Handy–Bessis bounds for the potential 2/r − r − r² inside a hard wall at r = 1 (four dimensions, ℓ = 0)

A particle in four dimensions has H = ½p² + V(r) inside a hard wall at r = 1, with V = 2/r − r − r² and ħ = m = 1. Its angular momentum is ℓ = 0. Bound the lowest level of this sector, E₀.

Bounds, including derived ones, are rounded outwards (lower ones down, upper ones up). Widths and widening factors come from the printed numbers.

The reduced radial function u obeys −0.5u″ + Uu = Eu, with U = 0.375r⁻² + 2r⁻¹ − r − r², and vanishes at the origin like r^(3/2). The lowest state has no node, so μₜ = ∫rᵗ Gu dr, with G = r^(3/2), are the moments of a positive measure. For a test function Gh, (H − E)Gh = GR with
  R = −0.5h″ − 1.5r⁻¹h′ + (−r² − r + 2r⁻¹ − E)h.
At E = E₀, ∫GRu dr = −σh(1), where σ = 0.5r^(3/2) |u′| at r = 1. Taking h = rᵗ gives
  −μₜ₊₂ − μₜ₊₁ − Eμₜ + 2μₜ₋₁ − 0.5t(t + 2)μₜ₋₂ + σ = 0
With μ₀ = 1, in terms of E, μ₁, μ₋₁ and μ₂,
  σ = E + μ₁ − 2μ₋₁ + μ₂
  μ₃ = 2 + E + μ₁ − Eμ₁ − 3.5μ₋₁
  μ₄ = −6 + 2μ₁ + Eμ₁ + 1.5μ₋₁ + μ₂ − Eμ₂
  μ₅ = 6 − E − E² − 8.5μ₁ − 2Eμ₁ + E²μ₁ − 3.5μ₋₁ + 3.5Eμ₋₁ + 2μ₂ + Eμ₂

Their Hankel matrix must be positive, also when weighted by r⁻¹ − 1. For instance,
  μ₁μ₃ − μ₂² = 2μ₁ + Eμ₁ + μ₁² − Eμ₁² − 3.5μ₁μ₋₁ − μ₂² ≥ 0
  μ₂μ₄ − μ₃² = −4 − 4E − E² − 4μ₁ + 2Eμ₁ + 2E²μ₁ − 6μ₂ + 14μ₋₁ + 7Eμ₋₁ − μ₁² + 2Eμ₁² − E²μ₁² + 2μ₁μ₂ + Eμ₁μ₂ + 7μ₁μ₋₁ − 7Eμ₁μ₋₁ + μ₂² − Eμ₂² + 1.5μ₂μ₋₁ − 12.25μ₋₁² ≥ 0
Where that fails, some h has R > 0 and is not negative at a wall, which the integral above forbids at E₀. At E = 8,
  h = −r² − 20r + 21.1
  h′ = −2r − 20
  h″ = −2
  R = r⁴ + 21r³ + 6.9r² + 136.9r − 204.8 + 72.2r⁻¹
R is positive for 0 < r < 1, with minimum 4.1 at r ≈ 0.646. As h > 0 too, the local energy E + R/h exceeds E, and E₀ > 8 (Barta).
At E = 9.8,
  h = r⁴ − 3.6r² + 1.3r + 1.303
  h′ = 4r³ − 7.2r + 1.3
  h″ = 12r² − 7.2
  R = −r⁶ − r⁵ − 6.2r⁴ + 4.3r³ + 20.677r² − 21.243r + 4.2306 + 0.656r⁻¹
R is positive for 0 < r < 1, with minimum 0.023 at r ≈ 0.603. Also h > 0, so E₀ > 9.8.
At E = 10.6,
  h = −r⁴ − 10r³ + 26.5r² − 13.7r − 1.799
  h′ = −4r³ − 30r² + 53r − 13.7
  h″ = −12r² − 60r + 53
  R = r⁶ + 11r⁵ − 5.9r⁴ + 91.2r³ − 273.401r² + 275.019r − 114.3306 + 16.952r⁻¹
R is positive for 0 < r < 1, with minimum 0.011 at r ≈ 0.440. Here h(1) = 0.001, and h changes sign just inside the wall. Kept only where h < 0, so that hR < 0, the test function is a trial state of energy below E, so E₀ < 10.6.
The table has the best bounds found as more moments are used, each with an exactly checked h. Diagonalization guides the search for E. The interval's width is relative to the first excitation energy in this sector, E₁ − E₀ ≈ 18.5.

moments up to | matrix size | E₀ | width | seconds
r² | 2 | ≥ −0.1 | — | 0.02
r⁴ | 3 | ≥ 8.6 | — | 0.02
r⁶ | 4 | [9.99, 10.53] | 0.029 | 0.03
r⁸ | 5 | [10.3509, 10.363] | 6.5×10⁻⁴ | 0.03
r¹⁰ | 6 | [10.354654, 10.354700] | 2.5×10⁻⁶ | 0.04
r¹² | 7 | [10.3546773, 10.3546802] | 1.6×10⁻⁷ | 0.05

With moments up to r⁶: leaving out the matrix weighted by r⁻¹ − 1 widens the interval to [9.3, 10.75], by a factor of 2.7.

Let E* be the lowest level for ℓ = 1. With test functions r^(5/2) h,
  R = −0.5h″ − 2.5r⁻¹h′ + (−r² − r + 2r⁻¹ − E)h
  −μₜ₊₂ − μₜ₊₁ − Eμₜ + 2μₜ₋₁ − 0.5t(t + 4)μₜ₋₂ + σ = 0
  σ = E + μ₁ − 2μ₋₁ + μ₂
  μ₃ = 2 + E + μ₁ − Eμ₁ − 4.5μ₋₁
  μ₄ = −8 + 2μ₁ + Eμ₁ + 2.5μ₋₁ + μ₂ − Eμ₂
At E = 14.8,
  h = −r⁴ + 300r³ − 500r² − 56r + 257.1
  h′ = −4r³ + 900r² − 1000r − 56
  h″ = −12r² + 1800r − 1000
  R = r⁶ − 299r⁵ + 214.8r⁴ − 3886r³ + 7814.9r² − 3578.3r − 917.08 + 654.2r⁻¹
R is positive for 0 < r < 1, with minimum 1.2 at r ≈ 0.635. Also h > 0, so E* > 14.8.
At E = 15.8,
  h = r⁴ − 5r³ + 7.1r² − 2.56r − 0.539
  h′ = 4r³ − 15r² + 14.2r − 2.56
  h″ = 12r² − 30r + 14.2
  R = −r⁶ + 4r⁵ − 17.9r⁴ + 76.46r³ − 135.081r² + 107.687r − 39.2038 + 5.322r⁻¹
R is positive for 0 < r < 1, with minimum 0.0035 at r ≈ 0.835. Here h(1) = 0.001, and h changes sign just inside the wall, so E* < 15.8.
Moments up to r¹² put E* in [15.5254749, 15.5254793], and E* − E₀ in [5.1707947, 5.1708020].